Masses 1, 2, 2, 2 and 10 with charges 1, 1, 2, 3 and 3 in a 3D trap, at coupling 0.2

In the 3D continuum (ħ = 1), with no exchange symmetry imposed,
H = p₁²/2 + p₂²/4 + p₃²/4 + p₄²/4 + p₅²/20 + r₁²/2 + r₂²/2 + r₃² + 3r₄²/2 + 3r₅²/2 + 0.2/r₁₂ + 0.4/r₁₃ + 0.6/r₁₄ + 0.6/r₁₅ + 0.4/r₂₃ + 0.6/r₂₄ + 0.6/r₂₅ + 1.2/r₃₄ + 1.2/r₃₅ + 1.8/r₄₅.
Bound the lowest energy E.

Final and intermediate bounds are rounded outwards (lower ones down, upper ones up), with their coefficients rounded in the safe direction. Gaps come from the printed bounds.

1. No repulsion. Dropping the positive repulsion leaves independent oscillators, so E ≥ (3/2)(1 + √2/2 + 1 + √6/2 + √30/10) ≥ 6.719.

2. Tangents. By convexity in r², g/r ≥ 3g/(2d) − gr²/(2d³):
d = 2: 0.2/r₁₂ ≥ 0.15 − 0.025r₁₂²/2
d = 2: 0.4/r₁₃ ≥ 0.3 − 0.05r₁₃²/2
d = 1.7: 0.6/r₁₄ ≥ 0.5294 − 0.123r₁₄²/2
d = 1.6: 0.6/r₁₅ ≥ 0.5625 − 0.147r₁₅²/2
d = 1.6: 0.4/r₂₃ ≥ 0.375 − 0.098r₂₃²/2
d = 1.6: 0.6/r₂₄ ≥ 0.5625 − 0.147r₂₄²/2
d = 1.5: 0.6/r₂₅ ≥ 0.6 − 0.178r₂₅²/2
d = 1.5: 1.2/r₃₄ ≥ 1.2 − 0.356r₃₄²/2
d = 1.4: 1.2/r₃₅ ≥ 1.2857 − 0.438r₃₅²/2
d = 1.3: 1.8/r₄₅ ≥ 2.0769 − 0.820r₄₅²/2
The potential is then at least 7.642 + Σ Kᵢⱼrᵢ·rⱼ/2, with K = [0.655, 0.025, 0.05, 0.123, 0.147; 0.025, 0.552, 0.098, 0.147, 0.178; 0.05, 0.098, 1.058, 0.356, 0.438; 0.123, 0.147, 0.356, 1.554, 0.82; 0.147, 0.178, 0.438, 0.82, 1.417].

3. A sum of squares. For symmetric B and the mass matrix M, Σ ‖(∇ⱼ + (Br)ⱼ)ψ‖²/(2mⱼ) ≥ 0 says that the kinetic energy plus r·BM⁻¹Br/2 is at least (3/2)Σ Bᵢᵢ/mᵢ. B = [0.79, 0.01, 0.03, 0.07, 0.11; 0.01, 1.02, 0.07, 0.09, 0.16; 0.03, 0.07, 1.41, 0.21, 0.35; 0.07, 0.09, 0.21, 1.71, 0.65; 0.11, 0.16, 0.35, 0.65, 3.32] leaves
K − BM⁻¹B = [0.02674, 0.00604, −0.0064, −0.0029, −0.00522; 0.00604, 0.02264, −0.0024, 0.0057, 0.00068; −0.0064, −0.0024, 0.0263, 0.0004, −0.0021; −0.0029, 0.0057, 0.0004, 0.0187, −0.0032; −0.00522, 0.00068, −0.0021, −0.0032, 0.01736],
which is diagonally dominant, hence nonnegative. Dropping it, E ≥ 7.642 + (3/2)(0.79 + 1.02/2 + 1.41/2 + 1.71/2 + 3.32/10) = 12.43.

4. A Gaussian trial state. In exp(−r·Cr/20), ⟨pᵢ²⟩ = 0.15Cᵢᵢ, and each Cartesian component has the covariance 5C⁻¹. A component of rᵢⱼ has the variance σ² = 5(C⁻¹ᵢᵢ + C⁻¹ⱼⱼ − 2C⁻¹ᵢⱼ), and ⟨1/rᵢⱼ⟩ = √(2/π)/σ. Take C = [7, 0, 1, 1, 1; 0, 9, 1, 1, 2; 1, 1, 13, 3, 4; 1, 1, 3, 16, 7; 1, 2, 4, 7, 29], whose leading minors are 7, 63, 803, 12169, 305642, with C⁻¹ = [44448, 690, −2794, −1984, −716; 690, 34709, −1900, −1021, −1909; −2794, −1900, 25412, −3396, −2458; −1984, −1021, −3396, 21983, −4699; −716, −1909, −2458, −4699, 12169]/305642.
Kinetic energy: 0.075(7 + 9/2 + 13/2 + 16/2 + 29/10) = 2.1675
Trap: (15/2)(44448 + 34709 + 2·25412 + 3·21983 + 3·12169)/305642 ≤ 5.7037
Repulsion: √(122256.8/π)·(0.2/√77777 + 0.4/√75448 + 0.6/√70399 + 0.6/√58049 + 0.4/√63921 + 0.6/√58734 + 0.6/√50696 + 1.2/√54187 + 1.2/√42497 + 1.8/√43550) ≤ 6.5591
So E ≤ 2.1675 + 5.7037 + 6.5591 ≤ 14.431.

Result: 12.43 ≤ E ≤ 14.431. The gap is 25.9% of the trial energy's rise above step 1, 7.712.

Second case. With no exchange symmetry imposed,
H = p₁²/2 + p₂²/4 + p₃²/4 + p₄²/4 + p₅²/20 + r₁²/2 + r₂²/2 + r₃² + 3r₄²/2 + 3r₅²/2 + 0.5/r₁₂ + 1/r₁₃ + 1.5/r₁₄ + 1.5/r₁₅ + 1/r₂₃ + 1.5/r₂₄ + 1.5/r₂₅ + 3/r₃₄ + 3/r₃₅ + 4.5/r₄₅.

1. No repulsion. Dropping the positive repulsion leaves independent oscillators, so E ≥ (3/2)(1 + √2/2 + 1 + √6/2 + √30/10) ≥ 6.71.

2. Tangents. By convexity in r², g/r ≥ 3g/(2d) − gr²/(2d³):
d = 2: 0.5/r₁₂ ≥ 0.375 − 0.063r₁₂²/2
d = 2: 1/r₁₃ ≥ 0.75 − 0.125r₁₃²/2
d = 2: 1.5/r₁₄ ≥ 1.125 − 0.188r₁₄²/2
d = 2: 1.5/r₁₅ ≥ 1.125 − 0.188r₁₅²/2
d = 2: 1/r₂₃ ≥ 0.75 − 0.125r₂₃²/2
d = 2: 1.5/r₂₄ ≥ 1.125 − 0.188r₂₄²/2
d = 2: 1.5/r₂₅ ≥ 1.125 − 0.188r₂₅²/2
d = 1.8: 3/r₃₄ ≥ 2.5 − 0.515r₃₄²/2
d = 1.7: 3/r₃₅ ≥ 2.647 − 0.611r₃₅²/2
d = 1.7: 4.5/r₄₅ ≥ 3.970 − 0.916r₄₅²/2
The potential is then at least 15.492 + Σ Kᵢⱼrᵢ·rⱼ/2, with K = [0.436, 0.063, 0.125, 0.188, 0.188; 0.063, 0.436, 0.125, 0.188, 0.188; 0.125, 0.125, 0.624, 0.515, 0.611; 0.188, 0.188, 0.515, 1.193, 0.916; 0.188, 0.188, 0.611, 0.916, 1.097].

3. A sum of squares. B = [0.64, 0.05, 0.08, 0.12, 0.13; 0.05, 0.9, 0.09, 0.13, 0.15; 0.08, 0.09, 1, 0.37, 0.6; 0.12, 0.13, 0.37, 1.43, 0.82; 0.13, 0.15, 0.6, 0.82, 2.32] leaves
K − BM⁻¹B = [0.01306, −0.00485, 0.00155, −0.00331, −0.00231; −0.00485, 0.01375, 0.00245, 0.0016, −0.0011; 0.00155, 0.00245, 0.0091, 0.0008, 0.00295; −0.00331, 0.0016, 0.0008, 0.01201, 0.00311; −0.00231, −0.0011, 0.00295, 0.00311, 0.01441],
which is diagonally dominant, hence nonnegative. Dropping it, E ≥ 15.492 + (3/2)(0.64 + 0.9/2 + 1/2 + 1.43/2 + 2.32/10) ≥ 19.29.

4. A Gaussian trial state. Take C = [6, 0, 1, 1, 2; 0, 7, 1, 2, 3; 1, 1, 10, 4, 6; 1, 2, 4, 14, 8; 2, 3, 6, 8, 20], whose leading minors are 6, 42, 407, 4869, 64348, with C⁻¹ = [11164, 540, −518, −170, −974; 540, 9940, −2, −746, −1246; −518, −2, 8105, −1191, −1903; −170, −746, −1191, 6193, −1991; −974, −1246, −1903, −1991, 4869]/64348.
Kinetic energy: 0.075(6 + 7/2 + 10/2 + 14/2 + 20/10) ≤ 1.763
Trap: (15/2)(11164 + 9940 + 2·8105 + 3·6193 + 3·4869)/64348 ≤ 8.218
Repulsion: √(25739.2/π)·(0.5/√20024 + 1/√20305 + 1.5/√17697 + 1.5/√17981 + 1/√18049 + 1.5/√17625 + 1.5/√17301 + 3/√16680 + 3/√16780 + 4.5/√15044) ≤ 13.237
So E ≤ 1.763 + 8.218 + 13.237 ≤ 23.22.

Result: 19.29 ≤ E ≤ 23.22. The gap is 23.8% of the trial energy's rise above step 1, 16.51.

Third case. With no exchange symmetry imposed,
H = p₁²/2 + p₂²/4 + p₃²/4 + p₄²/4 + p₅²/20 + r₁²/2 + r₂²/2 + r₃² + 3r₄²/2 + 3r₅²/2 + 1/r₁₂ + 2/r₁₃ + 3/r₁₄ + 3/r₁₅ + 2/r₂₃ + 3/r₂₄ + 3/r₂₅ + 6/r₃₄ + 6/r₃₅ + 9/r₄₅.

1. No repulsion. As in the last case.

2. Tangents. By convexity in r², g/r ≥ 3g/(2d) − gr²/(2d³):
d = 2.45: 1/r₁₂ ≥ 0.612 − 0.068r₁₂²/2
d = 2.4: 2/r₁₃ ≥ 1.25 − 0.145r₁₃²/2
d = 2.33: 3/r₁₄ ≥ 1.931 − 0.238r₁₄²/2
d = 2.3: 3/r₁₅ ≥ 1.956 − 0.247r₁₅²/2
d = 2.3: 2/r₂₃ ≥ 1.304 − 0.165r₂₃²/2
d = 2.2: 3/r₂₄ ≥ 2.045 − 0.282r₂₄²/2
d = 2.2: 3/r₂₅ ≥ 2.045 − 0.282r₂₅²/2
d = 2.2: 6/r₃₄ ≥ 4.090 − 0.564r₃₄²/2
d = 2.2: 6/r₃₅ ≥ 4.090 − 0.564r₃₅²/2
d = 2.2: 9/r₄₅ ≥ 6.136 − 0.846r₄₅²/2
The potential is then at least 25.459 + Σ Kᵢⱼrᵢ·rⱼ/2, with K = [0.302, 0.068, 0.145, 0.238, 0.247; 0.068, 0.203, 0.165, 0.282, 0.282; 0.145, 0.165, 0.562, 0.564, 0.564; 0.238, 0.282, 0.564, 1.07, 0.846; 0.247, 0.282, 0.564, 0.846, 1.061].

3. A sum of squares. B = [0.51, 0.05, 0.1, 0.17, 0.2; 0.05, 0.52, 0.13, 0.25, 0.3; 0.1, 0.13, 0.89, 0.45, 0.53; 0.17, 0.25, 0.45, 1.29, 0.75; 0.2, 0.3, 0.53, 0.75, 2.32] leaves
K − BM⁻¹B = [0.0172, −0.00425, −0.0026, −0.0021, 0.00085; −0.00425, 0.0166, −0.0038, −0.0045, −0.0038; −0.0026, −0.0038, 0.01816, 0.0005, −0.00306; −0.0021, −0.0045, 0.0005, 0.0203, −0.0025; 0.00085, −0.0038, −0.00306, −0.0025, 0.01606],
which is diagonally dominant, hence nonnegative. Dropping it, E ≥ 25.459 + (3/2)(0.51 + 0.52/2 + 0.89/2 + 1.29/2 + 2.32/10) ≥ 28.59.

4. A Gaussian trial state. Take C = [7, 0, 1, 1, 1; 0, 6, 1, 2, 3; 1, 1, 8, 5, 6; 1, 2, 5, 12, 9; 1, 3, 6, 9, 19], whose leading minors are 7, 42, 323, 2755, 30385, with C⁻¹ = [4434, 151, −430, −193, −30; 151, 5549, 95, −452, −700; −430, 95, 5565, −1530, −1025; −193, −452, −1530, 4401, −1520; −30, −700, −1025, −1520, 2755]/30385.
Kinetic energy: 0.075(7 + 6/2 + 8/2 + 12/2 + 19/10) ≤ 1.643
Trap: (15/2)(4434 + 5549 + 2·5565 + 3·4401 + 3·2755)/30385 ≤ 10.511
Repulsion: √(12154/π)·(1/√9681 + 2/√10859 + 3/√9221 + 3/√7249 + 2/√10924 + 3/√10854 + 3/√9704 + 6/√13026 + 6/√10370 + 9/√10196) ≤ 23.315
So E ≤ 1.643 + 10.511 + 23.315 ≤ 35.47.

Result: 28.59 ≤ E ≤ 35.47. The gap is 23.9% of the trial energy's rise above step 1, 28.76.